Local energies of the spin-½ XX J₁–J₂ chain with a field along x

Each site n ∈ ℤ has a spin Sₙ of length ½ (ħ = 1), and

H = Σₙ [SˣₙSˣₙ₊₁ + SʸₙSʸₙ₊₁ + 1.5 (SˣₙSˣₙ₊₂ + SʸₙSʸₙ₊₂) − 0.75 Sˣₙ].

Bound the ground-state energy per site, e, by Barta's inequality with Jastrow functions.

Bounds are rounded outwards (lower ones down, upper ones up). Gaps come from the printed bounds.

No pattern of turns by π about z, repeating every one or two sites, makes all off-diagonal elements negative. So replace each by minus its size, which gives an energy e′ ≤ e. The gaps below include e − e′. The ground state is then nonnegative, so for any ψ > 0, e′ is an average of the local energy Hψ/ψ per site over configurations, and at least its minimum.

For ψ = 1 the local energy is −0.375 on the repeated pattern ↑, −0.875 on ↑↓, −29/24 on ↑↑↓, −1 on ↑↑↑↓ and −1.375 on ↑↑↓↓, and a search of all patterns finds nothing lower than −1.375.

For ψ = Πₙ u^(2 SᶻₙSᶻₙ₊₁) v^(2 SᶻₙSᶻₙ₊₂), lowering Sᶻₙ and raising Sᶻₙ₊₁ multiplies ψ by u^(−2Sᶻₙ₋₁ + 2Sᶻₙ₊₂) v^(−2Sᶻₙ₋₂ + 2Sᶻₙ₋₁ − 2Sᶻₙ₊₂ + 2Sᶻₙ₊₃); lowering Sᶻₙ and raising Sᶻₙ₊₂, by u^(−2Sᶻₙ₋₁ + 2Sᶻₙ₊₃) v^(−2Sᶻₙ₋₂ + 2Sᶻₙ₊₄); lowering Sᶻₙ, by u^(−2Sᶻₙ₋₁ − 2Sᶻₙ₊₁) v^(−2Sᶻₙ₋₂ − 2Sᶻₙ₊₂) (with the values before the move).

pattern | local energy | at u = 15/16, v = 9/10
↑ | −0.375u⁻²v⁻² | −0.5267
↑↓ | −0.5u²v⁻⁴ − 0.375u²v⁻² | −1.0767
↑↑↓ | −0.25 − (1/3)v² − 0.5u² − 0.125u²v² | −1.0484
↑↑↑↓ | −0.25 − 0.09375(u⁻²v² + u²v²) − 0.1875v⁻² − 0.375v² | −0.9384
↑↑↓↓ | −0.25u⁻²v⁴ − 1.125v² | −1.0979
↑↑↑↓↓↓ | −0.25 − (2/3)u⁻² − 0.125u⁻²v² | −1.12372
↑↑↓↑↓↓↑↓ | −0.4375 − 0.375u²v⁻² − 0.3125u² | −1.1191

Each piece of the local energy depends on at most seven consecutive spins, so a configuration is a path through overlapping words, and the lowest is a cycle. The table shows a few, including the lowest from a search of them all, the pattern ↑↑↑↓↓↓, so e ≥ −1.1238.

A matrix-product state of bond dimension 32 gives e ≤ −0.512. Each row below optimizes one factor for every product of z components of its type and of even degree. The factors printed above were simplified, so a row of the same type can do better. A gap is the distance to −0.512 as a fraction of |e| ≈ 0.512.

products | factors | e ≥ | gap | some lowest patterns | time
pairs, distance ≤ 1 | 1 | −1.334 | 161% | ↑↑↓, ↑↑↓↓ | 0.01 s
pairs, distance ≤ 2 | 2 | −1.119 | 119% | ↑↑↓↓, ↑↑↑↓↓↓, ↑↑↓↑↓↓↑↓ | 0.01 s
pairs, distance ≤ 3 | 3 | −1.114 | 118% | ↑↑↑↓↓↓, ↑↑↓↑↓↓, ↑↑↑↑↓↓↓↓ | 0.01 s
pairs, distance ≤ 4 | 4 | −1.085 | 112% | ↑↓, ↑↑↓↓, ↑↑↑↑↓↓↓↓ | 0.03 s
pairs, distance ≤ 5 | 5 | −1.077 | 110% | ↑↑↓↓, ↑↑↑↑↓↓↓↓, ↑↑↑↑↑↓↓↓↓↓ | 0.06 s
pairs, distance ≤ 6 | 6 | −1.067 | 108% | ↑↓, ↑↑↓↓, ↑↑↓↑↓↓↑↓ | 0.2 s
degree ≤ 4, distance ≤ 5 | 15 | −1.072 | 109% | ↑↑↓↓, ↑↑↑↑↓↓↓↓, ↑↑↑↓↓↑↓↓ | 0.2 s
degree ≤ 4, distance ≤ 6 | 26 | −1.062 | 107% | ↑↓, ↑↑↓↓, ↑↑↓↑↓↑↓↓ | 1 s

So local energies and that state give −1.062 ≤ e ≤ −0.512. The lower bound comes from the optimized factors of the row “degree ≤ 4, distance ≤ 6”, by a separate certificate that is not printed. For comparison, locally translation-invariant density matrices on six spins give e ≥ −0.563 (0.09 s), a gap of 0.051, which is 11 times narrower than the 0.550 of local energies. Altogether, with those density matrices, −0.563 ≤ e ≤ −0.512.